Exactly solvable pieces for the SU(3) Heisenberg model on the triangle-decorated body-centred cubic lattice, J = (1, 1)

SU(3) spins, each with three colours, sit on the infinite body-centred cubic lattice with an extra site joined to both ends of every bond. Its 3D cell has five sites (A, B1 to B4), and A(1,0,0) is A shifted by (1,0,0) cells. Each cell's twelve bonds form two symmetry classes:
class 1, J₁ = 1: A–A(1,0,0), A–A(0,1,0), A–A(0,0,1), A–A(1,1,1) (original bonds, making a connected net)
class 2, J₂ = 1: A–B1, A–B1(0,0,−1), A–B2, A–B2(1,0,0), A–B3, A–B3(−1,−1,−1), A–B4, A–B4(0,1,0) (making a connected net)
H = Σ J Pᵢⱼ counts each bond once, and Pᵢⱼ swaps two sites' colours. Bound the ground-state energy per site, e.

Decimal bounds are rounded outwards (lower ones down, upper ones up). Gaps and percentages come from the printed numbers.

Let pₖ be the mean of ⟨P⟩ over class k. The classes have 4/5 and 8/5 bonds per site, so e = (4/5)p₁ + (8/5)p₂. An operator inequality on a small piece, averaged over its symmetry copies, constrains p₁ and p₂ in any state. Minimizing e under such constraints gives a lower bound. A piece's sites are numbered as listed. The sum C of all swaps within a set equals Σ (column − row) over the boxes of its Young diagram, which has at most three rows, and subsets' diagrams combine by the Littlewood–Richardson rule. Diagrams are given by row lengths, in the order of the C terms.

Single bonds allow −1 ≤ p₁, p₂ ≤ 1, so e ≥ −12/5, with the optimum p = (−1, −1).

Stars.
(a) On the eight-arm star {A, B1, B2, B3, B4, B1(0,0,−1), B2(1,0,0), B4(0,1,0), B3(−1,−1,−1)}, P₁₂+P₁₃+P₁₄+P₁₅+P₁₆+P₁₇+P₁₈+P₁₉ = C(1…9) − C(2…9) has minimum −2, at [4,4,1] [4,4] (C = 6, 8), [5,3,1] [5,3] (C = 8, 10), [6,2,1] [6,2] (C = 12, 14) and others, and next −1. Its eight bonds of class 2 give 8p₂ ≥ −2, which the last optimum's −8 violates.
(b) On the 16-arm star {A, B1, B2, B3, B4, A(1,0,0), A(−1,0,0), A(0,1,0), A(0,−1,0), A(0,0,1), A(0,0,−1), B1(0,0,−1), B2(1,0,0), B4(0,1,0), A(1,1,1), A(−1,−1,−1), B3(−1,−1,−1)}, the sum of the 16 swaps = C(1…17) − C(2…17) has minimum −2, at [8,8,1] [8,8] (C = 46, 48), [9,7,1] [9,7] (C = 48, 50), [10,6,1] [10,6] (C = 52, 54) and others, and next −1. Its eight class-1 and eight class-2 bonds give 8p₁ + 8p₂ ≥ −2, which the last optimum's −16 violates.
By (a) and (b), e = (1/10)(8p₂) + (1/10)(8p₁ + 8p₂) ≥ −1/5 − 1/5 = −2/5, now at p = (0, −1/4).

Simplices gain nothing, as p = (0, −1/4) still satisfies the one inequality kept for these pieces: p₁ + 2p₂ ≥ −3, from equal weights on the triangle {A, B1, A(0,0,1)}.

Complete multipartite pieces.
(c) On the square {A, A(1,1,0), A(1,0,0), A(0,1,0)} (opposite corners first), P₁₃+P₁₄+P₂₃+P₂₄ = C(1…4) − C(3,4) − C(1,2) has minimum −2, at [2,1,1] [2] [1,1] (C = −2, 1, −1) and [2,2] [2] [2] (C = 0, 1, 1), up to swapping like groups of sites, and next 0, for example at [2,1,1] [1,1] [1,1] (C = −2, −1, −1). Its four bonds of class 1 give 4p₁ ≥ −2, which the last optimum's 0 satisfies.
They gain nothing, as p = (0, −1/4) still satisfies the one inequality kept for these pieces.

Pieces with weighted inner bonds gain nothing, as p = (0, −1/4) still satisfies all 4 inequalities kept for these pieces, which aren't listed here.

Trial states give upper bounds.
A group of n sites, antisymmetrized in n colours, has P = −1 inside. Between groups of n and m sites with s colours in common, ⟨P⟩ = s/(nm).
Colour {A, A(0,0,−1)} with 1,2, {B1} with 3, {B2} with 3, {B3} with 3, {B4} with 3, {B1(0,0,1)} with 3, {B2(0,0,1)} with 3, {B3(0,0,1)} with 3 and {B4(0,0,1)} with 3, and repeat by (1,1,0), (1,0,1) and (0,1,1). Then p₁ = (−1 + 7 × 1/2)/8 = 5/16 and p₂ = 0, so e ≤ 1/4 = 0.25.
Colour {A, B1, B2} with 1,2,3, {B3} with 1 and {B4} with 1, and repeat in every cell. Then p₁ = 1/3 and p₂ = (2 × (−1) + 6 × 1/3)/8 = 0, so e ≤ 4/15 < 0.2667.
Random colours have e = 4/5, and the first state gains 11/20 on that.

Each row keeps the pieces above it, except in the last column. Gaps run from the exact fractions above to the 1/4 of the first state, relative to that gain.
pieces added | inequalities kept for these pieces (the strongest for each left side) | e ≥ | gap | e ≥ from these and single bonds
single bonds | 4 | −2.4000 | 482% | −2.4000
stars | 3 | −0.4000 | 118% | −0.4000
simplices | 1 | −0.4000 | 118% | −2.4000
complete multipartite pieces | 1 | −0.4000 | 118% | −2.0000
pieces with weighted inner bonds | 4 | −0.4000 | 118% | −2.4000
The last column also rests on:
  for complete multipartite pieces, e = (8/5)p₂ + (1/5)(4p₁) ≥ −8/5 − 2/5 = −2
Of the inequalities kept in all rows together, five aren't printed above, as no bound in the table needs them.

So −0.4000 ≤ e ≤ 0.2500. The first state leaves slack 2 in (a) and 9/2 in (b). Multiplied by 1/10 and 1/10, that is 31% and 69% of the gap of 13/20. With e ≤ 1/4, single bonds and the lettered inequalities force −0.500 ≤ p₁ ≤ 0.813; −0.250 ≤ p₂ ≤ 0.407.

With unweighted pieces alone, the bound depends on the number of colours as follows:
colours | inequalities that decide | e ≥
2 | p₁ + 2p₂ ≥ 0 (triangle) | 0
3 | 8p₂ ≥ −2 (eight-arm star); 8p₁ + 8p₂ ≥ −2 (16-arm star) | −2/5
4 | 8p₂ ≥ −3 (eight-arm star); 8p₁ + 8p₂ ≥ −3 (16-arm star) | −3/5
5 | 8p₂ ≥ −4 (eight-arm star); 8p₁ + 8p₂ ≥ −4 (16-arm star) | −4/5
6 | 8p₂ ≥ −5 (eight-arm star); 8p₁ + 8p₂ ≥ −5 (16-arm star) | −1
8 | 8p₂ ≥ −7 (eight-arm star); 8p₁ + 8p₂ ≥ −7 (16-arm star) | −7/5